A stack of five layers of electrons and holes

Fermions with the Coulomb interaction fill parallel planes, each with density 1/(πr_s²) and a neutralizing background in that plane, with no tunnelling. In Hartree units, we bound the ground-state energy per particle, ε, for d = 1.5, 4 and 8.

Layer | Height z | Charge | r_s | Flavours | Principal masses
1 | 0 | −1 | 4 | 2 | 1
2 | d | 1 | 5 | 2 | 1
3 | 3d | 1 | 5 | 6 | 1
4 | 4d | −1 | 4 | 2 | 1, 9
5 | 6d | −1 | 5 | 1 | 0.5

Bounds on ε are rounded outwards (lower ones down, upper ones up). Gaps and the trial's gain come from the printed numbers.

A layer with ν flavours has kinetic energy at least t = 1/(ν m r_s²), and its Fermi sea has the exchange energy −8/(3π√ν r_s), with m the masses' geometric mean and exchange reduced by the ellipse. From above, each layer is independently a sea, a polarized sea or a crystal (a polarized determinant of Gaussians on a triangular lattice). Let x be its share of the particles.

Layer | Share x | t | Exchange | Best state | Kinetic | Potential
1 | 25/98 | 0.031250 | −0.150 | crystal | 0.0787 | −0.2292
2 | 16/98 | 0.020000 | −0.120 | crystal | 0.0504 | −0.1833
3 | 16/98 | 0.006667 | −0.0693 | crystal | 0.0504 | −0.1833
4 | 25/98 | 0.010417 | −0.139 | crystal | 0.0498 | −0.2358
5 | 16/98 | 0.080000 | −0.170 | sea | 0.0800 | −0.1698
So Σxt = 0.02804 and ε ≤ −0.143.

From below (Onsager, Lieb–Narnhofer), smear each charge of layer i, and its background, over a ball of radius Rᵢ, and let zᵢⱼ be the layers' distances. By Newton's theorem that can only lower repulsion, and leaves attraction alone if Rᵢ + Rⱼ ≤ zᵢⱼ. The smeared energy is positive, once the self-energies 3x/(5R) are added. A sheet's potential is −2πn|z|, so unsmearing the backgrounds costs xᵢ⟨|zᵢⱼ + h − h′| − zᵢⱼ⟩/r_s,j² for each ordered pair of layers, h and h′ being heights in their balls. Within a layer that's 18xR/(35r_s²). For hollow shells 3/5 and 18/35 become 1/2 and 2/3.

d = 1.5 | 1 | 2 | 3 | 4 | 5
R | 0.83 | 0.67 | 0.67 | 0.83 | 3.83
R/r_s | 0.21 | 0.13 | 0.13 | 0.21 | 0.77
self-energy | 0.18441 | 0.14621 | 0.14621 | 0.18441 | 0.02558
own background | 0.00681 | 0.00225 | 0.00225 | 0.00681 | 0.01286
Opposite charges about touch for 1–2 (0.83 + 0.67 ≤ 1.5), 3–4 (0.67 + 0.83 ≤ 1.5) and 3–5 (0.67 + 3.83 ≤ 4.5). The overlap 4–5 (0.83 + 3.83 > 3) costs 0.00059. So ε ≥ 0.02804 − 0.68682 − 0.03098 − 0.00059, which certifies −0.691.

d = 4 | 1 | 2 | 3 | 4 | 5
R | 2.14 | 1.86 | 1.86 | 2.14 | 5.4
R/r_s | 0.54 | 0.37 | 0.37 | 0.54 | 1.1
self-energy | 0.07152 | 0.05267 | 0.05267 | 0.07152 | 0.01814
own background | 0.01755 | 0.00625 | 0.00625 | 0.01755 | 0.01814
Opposite charges about touch for 1–2 (2.14 + 1.86 ≤ 4) and 3–4 (1.86 + 2.14 ≤ 4). No two layers' balls overlap. So ε ≥ 0.02804 − 0.26652 − 0.06574, which certifies −0.305.

d = 8 | 1 | 2 | 3 | 4 | 5
R | 3.8 | 4.2 | 4.2 | 3.8 | 5.4
R/r_s | 0.95 | 0.84 | 0.84 | 0.95 | 1.1
self-energy | 0.04028 | 0.02332 | 0.02332 | 0.04028 | 0.01814
own background | 0.03116 | 0.01411 | 0.01411 | 0.03116 | 0.01814
Opposite charges about touch for 1–2 (3.8 + 4.2 ≤ 8) and 3–4 (4.2 + 3.8 ≤ 8). No two layers' balls overlap. So ε ≥ 0.02804 − 0.14534 − 0.10868, which certifies −0.226.

ε ≥ | d = 1.5 | d = 4 | d = 8
equal shells | −0.665 (R = 0.75) | −0.291 (R = 2) | −0.234 (R = 3.8)
unequal shells | −0.587 | −0.279 | −0.233
unequal balls | −0.691 | −0.305 | −0.226
best gap/0.171, the trial's gain over Σxt | 260% | 80% | 49%